Is Seidl's plan optimal for three electrons with a softened Coulomb repulsion?

On a continuous line, the unit cells from x = 0 to 9 have constant densities ρ = A 0.2, B 0.45, C 0.5, D 0.3, E 0.15, F 0.15, G 0.35, H 0.5, J 0.4. Pairs at distance d repel with w = 1/√(d² + 6.25). V is the least mean repulsion of any plan, a joint distribution of the 3 positions with density ρ.

Bounds on V are rounded outwards (lower ones down, upper ones up), and percentages come from the printed numbers. Numbers after “at least” are rounded down, and those after “within” up, as is the constant κ.

With ∫xρ = 14 and ∫x²ρ = 87.50, the mean d² of a pair is at most (87.50 − 196/3) ≈ 22.2, which would need a fixed centre of mass. As w is falling and convex in d², V ≥ 0.562.

The running totals of ρ are 0.2, 0.65, 1.15, 1.45, 1.6, 1.75, 2.1, 2.6, 3. Seidl's plan puts particles where they reach t, t + 1 and t + 2, for t uniform in (0, 1), moving linearly through
t | positions | repulsion, at the unrounded positions
0 | 0, 2.7, 6.71 | 0.623
0.1 | 0.5, 2.9, 7 | 0.640
0.15 | 0.75, 3, 7.1 | 0.652
0.2 | 1, 3.17, 7.2 | 0.663
0.45 | 1.56, 4, 7.7 | 0.661
0.6 | 1.89, 5, 8 | 0.658
0.65 | 2, 5.33, 8.13 | 0.658
0.75 | 2.2, 6, 8.38 | 0.660
1 | 2.7, 6.71, 9 | 0.654
Integrating over t gives V ≤ 0.6554680. The plan would be optimal if w were convex in d, but w is concave below d ≈ 1.77. The tangent at d = 3.19 stays under w down to 0, and using it on that stretch makes w convex and gives V ≥ 0.6517784. The two differ because neighbours come within 2.17.

A plan on cell centres becomes a continuous one, with the same distances, when all particles slide together across their cells. This one gives V ≤ 0.6647:
probability | cells | d | repulsion, rounded
0.1 | ACG | 2, 6, 4 | 0.31235 + 0.15385 + 0.21200 = 0.67820
0.1 | ADH | 3, 7, 4 | 0.25607 + 0.13453 + 0.21200 = 0.60260
0.2 | BDH | 2, 6, 4 | 0.31235 + 0.15385 + 0.21200 = 0.67820
0.15 | BEH | 3, 6, 3 | 0.25607 + 0.15385 + 0.25607 = 0.66599
0.1 | BFJ | 4, 7, 3 | 0.21200 + 0.13453 + 0.25607 = 0.60260
0.05 | CCH | 0, 5, 5 | 0.40000 + 0.17889 + 0.17889 = 0.75778
0.05 | CFJ | 3, 6, 3 | 0.25607 + 0.15385 + 0.25607 = 0.66599
0.25 | CGJ | 4, 6, 2 | 0.21200 + 0.15385 + 0.31235 = 0.67820

For a lower bound, take any plan and round each coordinate up or down at random, independently and without bias, to a mesh of spacing h. That adds a variance of h²/6 on average, so if w″ ≤ κ the repulsion rises by at most κh²/6 for each pair, or κh²/2 in all. Here w″ peaks at d² = 9.375, and κ = 0.013 suffices. Whatever the plan, each cell's weight goes equally to its ends, giving node occupations m. So for any potential u on the nodes, the rounded plan costs at least the mesh bound, Σmu + min(repulsion − Σu), minimized over all their configurations. For h = 1, with an optimal u rounded:
x = 0, 1, 2, 3, 4, 5, 6, 7, 8, 9: m = 0.1, 0.325, 0.475, 0.4, 0.225, 0.15, 0.25, 0.425, 0.45, 0.2; u = 0, 0.0756, 0.1512, 0.2146, 0.2024, 0.1902, 0.2024, 0.2146, 0.1512, 0.0756
Rounded down, Σmu is 0.48126 and the minimum is 0.17339, with particles at 1, 3 and 7.

Finer meshes, with upper bounds from sliding plans across cells of side h (the best of which stands for V in gap/V), give
h | nodes | mesh bound | κh²/2, rounded up | V ≥ | V ≤ | gap/V | time
1 | 10 | 0.6546 | 0.0065 | 0.6481 | 0.6647 | 2.5% | 0.01 s
1/2 | 19 | 0.6543 | 0.0017 | 0.6526 | 0.6582 | 0.85% | 0.02 s
1/4 | 37 | 0.65547 | 0.00041 | 0.65506 | 0.65588 | 0.13% | 0.04 s
1/8 | 73 | 0.655415 | 0.000102 | 0.655313 | 0.655576 | 0.040% | 0.1 s
1/16 | 145 | 0.655429 | 0.000026 | 0.655403 | 0.655483 | 0.012% | 0.4 s
1/32 | 289 | 0.6554406 | 0.0000064 | 0.6554342 | 0.6554501 | 0.0024% | 4 s

In the finest mesh plan, particles can coincide, and the centre of mass has variance 0.78, against 0.79 in Seidl's. A particle's mean distance to its nearest neighbour, by its cell, is (uncertified)
cell | A | B | C | D | E | F | G | H | J
Seidl's plan | 2.41 | 2.56 | 3.41 | 2.29 | 2.77 | 2.69 | 2.82 | 3.75 | 2.46
mesh plan | 2.43 | 2.62 | 3.31 | 2.32 | 2.79 | 2.69 | 2.82 | 3.76 | 2.46

The best of these bounds are 0.6554342 ≤ V ≤ 0.6554501, so Seidl's plan is too high by at least 0.0027%. Changing the range in w = 1/√(d² + s), and taking the better of the mesh h = 1/16 and the bounds from Seidl's plan:
s | V ≥ | V ≤ | Seidl's plan | which is
1 | 0.7941 | 0.7942 | 0.7942 | optimal, as the tangent at d = 1.28 leaves w unchanged at all its distances
2.25 | 0.7512 | 0.7513 | 0.7513 | optimal, as the tangent at d = 1.91 leaves w unchanged at all its distances
16 | 0.526484 | 0.526505 | 0.529728 | too high by at least 0.61%
56.25 | 0.3445 | 0.3446 | 0.3483 | too high by at least 1.0%